Frustrating spins 2 and 5/2 on a 6-site fragment of the square lattice

Sites 1, 2, 4 have spin s = 5/2; sites 3, 5, 6 have spin s = 2. H = Σ J Sᵢ·Sⱼ over 6 bonds:
J = 2 on 1–3, 2–3, 2–5, 4–5
J = −1 on 5–6
J = x on 3–6
As x rises from 0, bound the first point x* at which the ground state's total spin changes.

Bounds are rounded outwards (lower ones down, upper ones up), and the intercepts and slopes of the states' lines are rounded up. Percentages come from the printed bounds.

Write H = A + xB. For x ≤ 0, Lieb–Mattis applies to the sublattices {1,2,4} and {3,5,6}, of spins 3×5/2 = 15/2 and 3×2 = 6, so S = 3/2. Let E be the lowest energy with S = 3/2, and F that of the other 13 sectors. Certified diagonalization (0.2 s) gives, at x = 0:
S | multiplets | energy ≥ | slope ⟨B⟩ ≤
1/2 | 160 | −48.826 | 3.531
3/2 | 293 | −51.217 | 3.724
5/2 | 381 | −50.522 | 2.948
7/2 | 416 | −49.476 | 1.878
9/2 | 400 | −47.979 | 0.520
The 9 sectors left out have energy ≥ −45.801.

Split B into solvable pieces:
  S₃·S₆ ≥ −2×(2 + 1) = −6
So B ≥ −6. By Weyl, F ≥ −50.522 − 6x while E's state at x = 0 gives E ≤ −51.216 + 3.724x, so x* ≥ 0.694/9.724 ≥ 0.0713.

E and F are concave, so they lie above their chords and below their states' lines ⟨A⟩ + x⟨B⟩. The spin holds while one of E's lines is under F's chords, and has changed once one of F's lines is under E's chords. A coarse scan first finds the spin changed at x = 1, so start there.
x = 1: E ≥ −47.821 with line −50.487 + 2.668x, and F ≥ −49.02 (S = 9/2) with line −46.593 − 2.426x.
  −51.216 + 3.724x minus F's chord is −0.694 at 0 and 1.528 at 1, so x* ≥ 1×0.694/2.222 ≥ 0.31.
  −46.593 − 2.426x minus E's chord is 4.624 at 0 and −1.198 at 1, so x* ≤ 1×4.624/5.822 ≤ 0.80.
x = 0.5: E ≥ −49.406 with line −51.147 + 3.485x, and F ≥ −49.231 (S = 5/2) with line −50.293 + 2.127x.
  [0, 0.5] is safe: at worst, at 0.5, −49.404 < −49.231.
  −51.147 + 3.485x minus F's chord is −0.1735 at 0.5 and 1.358 at 1, so x* ≥ 0.5 + 0.5×0.1735/1.5315 ≥ 0.55.
  −50.293 + 2.127x minus E's chord is 0.1765 at 0.5 and −0.345 at 1, so x* ≤ 0.5 + 0.5×0.1765/0.5215 ≤ 0.67.
x = 0.7: E ≥ −48.727 with line −51.026 + 3.285x, and F ≥ −48.854 (S = 5/2) with line −49.984 + 1.616x.
  −51.026 + 3.285x minus F's chord is −0.1525 at 0.5 and 0.1275 at 0.7, so x* ≥ 0.5 + 0.2×0.1525/0.28 ≥ 0.608.
  −49.984 + 1.616x minus E's chord is 0.23 at 0.5 and −0.1258 at 0.7, so x* ≤ 0.5 + 0.2×0.23/0.3558 ≤ 0.630.
x = 0.62: E ≥ −48.9934 with line −51.0869 + 3.3769x, and F ≥ −48.9921 (S = 5/2) with line −50.1297 + 1.8351x.
  [0.5, 0.62] is safe: at worst, at 0.62, −48.9932 < −48.9921.
  −51.0869 + 3.3769x minus F's chord is −0.001122 at 0.62 and 0.13093 at 0.7, so x* ≥ 0.62 + 0.08×0.001122/0.132052 ≥ 0.6206.
  −50.1297 + 1.8351x minus E's chord is 0.001462 at 0.62 and −0.11813 at 0.7, so x* ≤ 0.62 + 0.08×0.001462/0.119592 ≤ 0.6210.

So 0.6206 ≤ x* ≤ 0.6210. The width is 0.064% of the lower end, and Weyl's bound reached 11% of that end. To first order in x, S = 5/2 would cross at (−50.522 + 51.217)/(3.724 − 2.948) ≈ 0.896. Classical spins start to cant near 0.556. Further diagonalization finds a ground state with S = 5/2 at x = 0.623; S = 9/2 at x = 1; S = 11/2 at x = 1.5, 2, 3, 5 and 10.